A ladder of bounds on the lowest ¹A₁′, ³E′ and ¹E′ levels of Li₃⁷⁺ (equilateral triangle, R = 0.8 bohr)

Two electrons move in the continuum around fixed nuclei: Li(1), Li(2) and Li(3) form an equilateral triangle of side R, where R = 0.8. In atomic units Ĥ = h₁ + h₂ + 1/r₁₂, with h = −∇²/2 − 3/r_Li(1) − 3/r_Li(2) − 3/r_Li(3). Energies omit the nuclear repulsion, 3·9/0.8 = 33.75. The point group is D3h, with Li(1) at (0.46, 0, 0), Li(2) at (−0.23, 0.40, 0) and Li(3) at (−0.23, −0.40, 0). In each of the sectors ¹A₁′ (totally symmetric), ³E′ (transforming like x) and ¹E′, the levels are E₀ ≤ E₁ ≤ …, with each multiplet counted once. Enclose E₀.

Bounds are rounded outwards (lower ones and ρ down, upper ones up). Percentage gaps come from the printed numbers.

The simplest bound unites the centres. With the hydrogen-like g_A = −∇²/2 − 9/r_A, h = (1/3)g_Li(1) + (1/3)g_Li(2) + (1/3)g_Li(3), so dropping the repulsion and filling each g's shells gives at least −81 for singlets (1s²) and −50.625 for triplets (1s 2s). The states of h below −2.01 are counted by the eigenvalues above 1 of its Birman–Schwinger kernel. Expanding that in 1950 Sturmians, with a bound on the rest, shows that eigenvalue number 30 is at most 0.955, so there are only 29: 6×a₁′ + 6×e′ + 4×a₂″ + 3×e″ + a₂′. Gaussian orbitals |i⟩ approximate those, and 2×a₁′ + 2×e′ + e″ + a₂″ more allow for correlation. Bounds on their residuals prove h ≥ Σ eᵢ|i⟩⟨i| − 2.01(1 − P), where P projects on all 38. These are the main ones used below, with their radius about the centre of charge and their e:

orbital | √⟨r²⟩ | e
1a₁′ | 0.544 | −13.782
1e′ | 0.705 | −9.727
2a₁′ | 1.29 | −5.552
2e′ | 1.2 | −4.884
3a₁′ | 1.3 | −4.228
3e′ | 1.6 | −4.095
4e′ | 2.4 | −2.667

¹A₁′ has 8·9/2 (a₁′⊗a₁′) + 8·9/2 (e′⊗e′) + 5·6/2 (a₂″⊗a₂″) + 4·5/2 (e″⊗e″) + 1·2/2 (a₂′⊗a₂′) = 98 configurations. ³E′ has 8·8 (a₁′⊗e′) + 8·7/2 (e′⊗e′) + 8·1 (e′⊗a₂′) + 5·4 (a₂″⊗e″) + 4·3/2 (e″⊗e″) = 126 configurations. ¹E′ has 8·8 (a₁′⊗e′) + 8·9/2 (e′⊗e′) + 8·1 (e′⊗a₂′) + 5·4 (a₂″⊗e″) + 4·5/2 (e″⊗e″) = 138 configurations. Without repulsion a configuration has its bare energy, the sum of its e. A state with an electron outside P is only known to lie above −13.782 − 2.01 = −15.792, a ceiling on every bound from these orbitals. Bazley's projection restores part of the repulsion: by Cauchy–Schwarz, 1/r₁₂ is at least the operator that is (Q r₁₂ Q)⁻¹ on a set Q of configurations and 0 elsewhere, so that replacement lowers every level.

Alone in Q, a configuration is lifted by 1/⟨r₁₂⟩, which is less than its true ⟨1/r₁₂⟩, while the others stay at their bare energies. The lowest few are:

sector | configuration | bare | ⟨r₁₂⟩ | bare + 1/⟨r₁₂⟩ | ⟨1/r₁₂⟩
¹A₁′ | (1a₁′)² | −13.782 − 13.782 = −27.564 | 0.7052 | −26.15 | 1.83
¹A₁′ | (1e′)² | −9.727 − 9.727 = −19.454 | 0.8341 | −18.26 | 1.78
¹A₁′ | 1a₁′ 2a₁′ | −13.782 − 5.552 = −19.334 | 1.285 | −18.56 | 1.07
¹A₁′ | 1a₁′ 3a₁′ | −13.782 − 4.228 = −18.010 | 1.334 | −17.26 | 0.933
³E′ | 1a₁′ 1e′ | −13.782 − 9.727 = −23.509 | 0.9548 | −22.46 | 1.19
³E′ | 1a₁′ 2e′ | −13.782 − 4.884 = −18.666 | 1.231 | −17.85 | 0.961
³E′ | 1a₁′ 3e′ | −13.782 − 4.095 = −17.877 | 1.623 | −17.26 | 0.734
³E′ | 1a₁′ 4e′ | −13.782 − 2.667 = −16.449 | 2.317 | −16.02 | 0.542
¹E′ | 1a₁′ 1e′ | −13.782 − 9.727 = −23.509 | 0.6825 | −22.04 | 1.96
¹E′ | (1e′)² | −9.727 − 9.727 = −19.454 | 0.9124 | −18.36 | 1.47
¹E′ | 1a₁′ 2e′ | −13.782 − 4.884 = −18.666 | 1.214 | −17.84 | 1.07
¹E′ | 1a₁′ 3e′ | −13.782 − 4.095 = −17.877 | 1.613 | −17.26 | 0.816

With Q made of all configurations of the lowest orbitals (41 s in all), each sector's first two levels are bounded as follows:

orbitals | size of Q in ¹A₁′ | E₀ ≥ | E₁ ≥ | size of Q in ³E′ | E₀ ≥ | E₁ ≥ | size of Q in ¹E′ | E₀ ≥ | E₁ ≥
1 | 1 | −26.146 | −19.454 | 0 | −23.509 | −18.666 | 0 | −23.509 | −19.454
3 | 2 | −26.066 | −19.334 | 1 | −22.462 | −18.666 | 2 | −22.015 | −18.666
4 | 3 | −26.058 | −19.334 | 1 | −22.462 | −18.666 | 2 | −22.015 | −18.666
5 | 5 | −26.021 | −18.527 | 2 | −22.441 | −18.666 | 3 | −22.013 | −18.666
8 | 10 | −26.017 | −18.519 | 7 | −22.430 | −17.877 | 9 | −21.980 | −18.315
13 | 16 | −26.004 | −18.499 | 14 | −22.417 | −17.840 | 18 | −21.941 | −18.294
18 | 30 | −25.993 | −18.468 | 32 | −22.410 | −17.812 | 37 | −21.932 | −18.289
29 | 59 | −25.988 | −18.462 | 72 | −22.405 | −17.810 | 81 | −21.919 | −18.282
34 | 77 | −25.938 | −18.404 | 99 | −22.381 | −17.782 | 110 | −21.882 | −18.261
38 | 98 | −25.899 | −18.375 | 126 | −22.356 | −17.774 | 138 | −21.795 | −18.218

For a normalized ψ of K symmetrized correlated Gaussians, λ = ⟨Ĥ⟩ is an upper bound and r = (Ĥ − λ)ψ is the residual. If λ < ρ ≤ E₁, then (Ĥ − E₀)(Ĥ − ρ) ≥ 0, which gives Temple's E₀ ≥ λ − ‖r‖²/(ρ − λ). Even with half its kinetic energy, h is certified to stay above −18.2. So with T the electrons' kinetic energy and any s > 0, Ĥ + c ≥ (T + s)/2 for c = 36.4 + s/2. Dividing the product by Ĥ + c discounts the residual's short wavelengths, and gives the weighted bound E₀ ≥ λ − μ(ρ + c)/(ρ − λ) for a certified μ ≥ 2⟨r|(T + s)⁻¹|r⟩. Both norms are rounded up far enough to cover the rounding of λ.

¹A₁′ has ρ = −18.375, s = 10 and c = 41.4:

K | λ | ‖r‖² | μ | Temple's bound | weighted bound | seconds
2 | −25.663 | 44.0 | 0.318 | −31.71 | −26.668 | 0.2
4 | −25.767 | 31.3 | 0.114 | −30.01 | −26.123 | 0.4
8 | −25.8056 | 20.3 | 0.0259 | −28.54 | −25.8859 | 0.9
16 | −25.8145 | 6.59 | 0.00361 | −26.701 | −25.8257 | 2.5
32 | −25.81589 | 2.86 | 0.000332 | −26.201 | −25.81692 | 6.6
64 | −25.8160085 | 0.795 | 2.75×10⁻⁵ | −25.923 | −25.8160936 | 18
128 | −25.81601699 | 0.481 | 2.77×10⁻⁶ | −25.8807 | −25.81602557 | 61

In the last row ρ − λ = 7.44101699, so the weighted bound subtracts 2.77×10⁻⁶·23.025/7.44101699 ≤ 0.00000858.

³E′ has ρ = −17.774, s = 10 and c = 41.4:

K | λ | ‖r‖² | μ | Temple's bound | weighted bound | seconds
2 | −22.035 | 53.8 | 0.505 | −34.7 | −24.836 | 0.2
4 | −22.220 | 36.4 | 0.201 | −30.41 | −23.289 | 0.3
8 | −22.311 | 20.0 | 0.0479 | −26.72 | −22.561 | 0.7
16 | −22.3302 | 11.2 | 0.00913 | −24.79 | −22.3776 | 1.6
32 | −22.33351 | 4.23 | 0.00137 | −23.262 | −22.34061 | 5.3
64 | −22.334031 | 2.09 | 0.000159 | −22.793 | −22.334855 | 16
128 | −22.3340861 | 0.682 | 1.61×10⁻⁵ | −22.484 | −22.3341696 | 58

In the last row ρ − λ = 4.5600861, so the weighted bound subtracts 1.61×10⁻⁵·23.626/4.5600861 ≤ 0.0000835.

¹E′ has ρ = −18.218, s = 10 and c = 41.4:

K | λ | ‖r‖² | μ | Temple's bound | weighted bound | seconds
2 | −21.172 | 52.5 | 0.706 | −39.0 | −26.713 | 0.2
4 | −21.509 | 41.2 | 0.302 | −34.1 | −23.637 | 0.4
8 | −21.629 | 25.1 | 0.0943 | −28.99 | −22.270 | 0.7
16 | −21.666 | 12.4 | 0.0169 | −25.27 | −21.780 | 1.7
32 | −21.6723 | 7.52 | 0.00251 | −23.85 | −21.6892 | 4.8
64 | −21.67326 | 2.17 | 0.000262 | −22.302 | −21.67502 | 15
128 | −21.673359 | 0.918 | 3.38×10⁻⁵ | −21.940 | −21.673586 | 52

In the last row ρ − λ = 3.455359, so the weighted bound subtracts 3.38×10⁻⁵·23.182/3.455359 ≤ 0.000227.

Here are the lower bounds together. In brackets is each one's gap to the best upper bound, relative to the ionization energy (the ion's ground energy, from a separate trial function, less this level's upper bound: −13.779 + 25.816 = 12.037 for ¹A₁′, −13.779 + 22.334 = 8.555 for ³E′, −13.779 + 21.673 = 7.894 for ¹E′).

method | ¹A₁′ | ³E′ | ¹E′
united centres | −81 (458%) | −50.625 (331%) | −81 (752%)
bare | −27.564 (15%) | −23.509 (14%) | −23.509 (23%)
Bazley, one configuration | −26.146 (2.7%) | −22.462 (1.5%) | −22.044 (4.7%)
Bazley, 38 orbitals | −25.899 (0.69%) | −22.356 (0.26%) | −21.795 (1.5%)
Temple | −25.8807 (0.54%) | −22.484 (1.8%) | −21.940 (3.4%)
weighted | −25.81602557 (0.000071%) | −22.3341696 (0.00098%) | −21.673586 (0.0029%)
E₀ ∈ | [−25.81602557, −25.81601699] | [−22.3341696, −22.3340861] | [−21.673586, −21.673359]

³E′ − ¹A₁′ is in [3.48184739, 3.48193947], and the first row whose bound on ³E′ proves that order is "bare". ¹E′ − ¹A₁′ is in [4.14243099, 4.14266657], and the first row whose bound on ¹E′ proves that order is "bare". Adding 33.75 for the centres puts ¹A₁′ above 7.933, at least 16.933 above separated ground-state Li²⁺ + Li²⁺ + Li³⁺ (−9/2 − 9/2 = −9). Adding 33.75 for the centres puts ³E′ above 11.415, at least 20.415 above separated ground-state Li²⁺ + Li²⁺ + Li³⁺. The lowest triplet is ³E′, as the same methods give ³A₂″ ≥ −19.614, ³A₁′ ≥ −18.493, ³A₂′ ≥ −18.345 and at least −17.210 in every other sector. The last trial functions have these means, which are not bounds (Σ runs over the electrons, and equivalent centres are averaged):

state | kinetic energy | r₁₂ | 1/r₁₂ | Σ1/r_Li(1)
¹A₁′ | 9.418 | 0.759 | 1.661 | 4.099
³E′ | 12.301 | 0.984 | 1.151 | 3.976
¹E′ | 11.779 | 0.768 | 1.705 | 3.906